Bounds on the spin states of a square-planar d⁷ complex

The cluster has seven orbitals and 11 electrons, with model parameters in eV:
- ion A: orbitals xz, yz, xy, z² and x²−y² at ε = −15.6, with x²−y² raised by 2; U = 4, J = 0.6
- ligand L: orbitals z² and x²−y² at ε = 0; no interaction
Each atom has Σ εᵢnᵢ + U Σ nᵢ↑nᵢ↓, plus Kanamori's (U − 5J/2)nᵢnⱼ − 2J Sᵢ·Sⱼ + J(c†ᵢ↑c†ᵢ↓cⱼ↓cⱼ↑ + h.c.) for each pair of its orbitals. The hopping −t Σσ (c†ᵢσ cⱼσ + h.c.) has t = 0.8 for A(z²)–L(z²); t = 1.36 for A(x²−y²)–L(x²−y²). Ligand orbitals are named after the d orbitals whose symmetry they share.

E(S) is this finite model's lowest energy with total spin S, measured from −52.6 eV, the rounded minimum without hopping. Which spin is lowest, and how much of the Hilbert space does a proof need?

Bounds are rounded outwards (lower ones down, upper ones up, after a tiny safety margin that can shift even round values). Unless stated otherwise, differences and percentages come from the printed numbers.

Write n(s) for an atom with n electrons and spin s. The atomic multiplets used below are
- A: 7(3/2) at −52.6; 7(1/2) at −52.4, −48.8 and −46.8; 8(0) at −49.038, −47.4, −45.4 and −42.762; 8(1) at −48.6 and −46.6; 9(1/2) at −42.4 and −40.4; 10(0) at −32
- L: 0 for any filling

Sort the states of spin S into classes by the multiplet on each atom. If a state's parts have lengths xₖ, then ⟨H⟩ ≥ Σ fₖxₖ² − 2Σ τₖₗxₖxₗ, where fₖ is class k's atomic energy and τₖₗ, for l < k, is the norm of the hopping between two classes. So this comparison matrix's lowest eigenvalue bounds E(S) from below. H also conserves the parity of the electron count in each of {A(z²), L(z²)}, {A(x²−y²), L(x²−y²)}, A(xz), A(yz) and A(xy), so each parity sector can have its own matrix, and E(S) is at least the least of their bounds. Numerically a lowest state lies in (odd, even, even, even, even) for S = 1/2 and (odd, odd, even, even, odd) for S = 3/2. There the matrix has 12 classes for S = 1/2 and four classes for S = 3/2.

class | A L | f | τ to earlier rows, S = 1/2 | τ to earlier rows, S = 3/2 | x² at the bound, S = 1/2 | true weight
1 | 7(3/2) 4(0) | 0 | no such state | – | – | –
2 | 7(1/2) 4(0) | 0.2 | – | no such state | 0.809 | 0.814
3 | 8(0) 3(1/2) | 3.562 | 0.796 to 2 | no such state | 0.039 | 0.037
4 | 7(1/2) 4(0) | 3.8 | – | no such state | <10⁻⁵ | <10⁻⁵
5 | 8(1) 3(1/2) | 4 | 1.64 to 2 | 0.800 to 1 | 0.117 | 0.116
6 | 8(0) 3(1/2) | 5.2 | 0.944 to 2 | no such state | 0.026 | 0.025
7 | 7(1/2) 4(0) | 5.8 | 0.0157 to 3, 0.315 to 5, 0.182 to 6 | no such state | 0.0005 | 0.0005
8 | 8(1) 3(1/2) | 6 | no such state | 1.36 to 1 | – | –
9 | 8(0) 3(1/2) | 7.2 | 0.0756 to 2, 0.800 to 4, 0.393 to 7 | no such state | 0.0002 | 0.00006
10 | 8(0) 3(1/2) | 9.838 | 0.0247 to 2, 0.697 to 7 | no such state | 0.00007 | 0.00003
11 | 9(1/2) 2(0) | 10.2 | 0.943 to 3, 0.693 to 5, 0.400 to 6, 0.187 to 10 | no such state | 0.002 | 0.001
12 | 9(1/2) 2(1) | 10.2 | 1.63 to 3, 0.400 to 5, 0.693 to 6, 0.325 to 10 | no such state | 0.003 | 0.003
13 | 9(1/2) 2(0) | 12.2 | 0.0780 to 3, 1.67 to 5, 0.962 to 6, 0.693 to 9, 0.392 to 10 | no such state | 0.003 | 0.003
14 | 9(1/2) 2(1) | 12.2 | no such state | 1.36 to 5, 0.800 to 8 | – | –
15 | 10(0) 1(1/2) | 20.6 | 0.962 to 11, 1.67 to 12, 0.800 to 13 | no such state | 0.00007 | 0.00006

With their entries unrounded, the matrices' lowest eigenvalues are at least −0.7668 and −0.4451. Next, keep all states below a cut in f. Alone they give an upper bound. Keeping their coupling to the rest, whose own block is replaced by floors from its comparison matrix, gives a lower bound. For S = 1/2 the cuts keep 4, 19, 58, 90 and 110 of 112 states. The last row is a verified diagonalization, and the others took 0.2 s in all.

method | E(1/2) | E(3/2)
classes by charge alone | ≥ −0.900 | ≥ −0.574
classes by multiplet | ≥ −0.957 | ≥ −0.459
classes by multiplet and parity | ≥ −0.767 | ≥ −0.446
cut at 1 eV | [−0.767, 0.201] | [−0.446, 0.001]
cut at 3 eV | [−0.767, 0.201] | [−0.446, 0.001]
cut at 6 eV | [−0.767, −0.676] | [−0.446, −0.154]
cut at 10 eV | [−0.763, −0.677] | [−0.446, −0.431]
cut at 16 eV | [−0.754, −0.752] | [−0.446, −0.445]
all states | [−0.7535, −0.7534] | [−0.4451, −0.4450]

For S = 1/2 the multiplet bound in the sector shown misses the last row's upper end by 0.0134 eV, or 1.8% of |E(1/2)|, which measures the gain from hopping. Making the true state's couplings between classes all negative accounts for 77% of the unrounded slack; that part is interference around loops of classes. Finer classes needn't help: for S = 1/2, splitting the charge classes by multiplet lowers the bound. The ground state is a doublet, and the quartet is 308.3 to 308.5 meV higher. Given its upper bound, the rows down to classes by charge alone already exclude the other spin shown.

With every hopping scaled, the bound by multiplet and parity and a numerical eigenvector give these brackets.

factor | E(1/2) | E(3/2) | width/|E(1/2)|
0.25 | [0.13353, 0.13362] | [−0.02917, −0.02916] | –
0.5 | [−0.0601, −0.0589] | [−0.11550, −0.11549] | 2.0%
1.5 | [−1.787, −1.740] | [−0.94911, −0.94910] | 2.7%
2 | [−3.018, −2.915] | [−1.58483, −1.58482] | 3.5%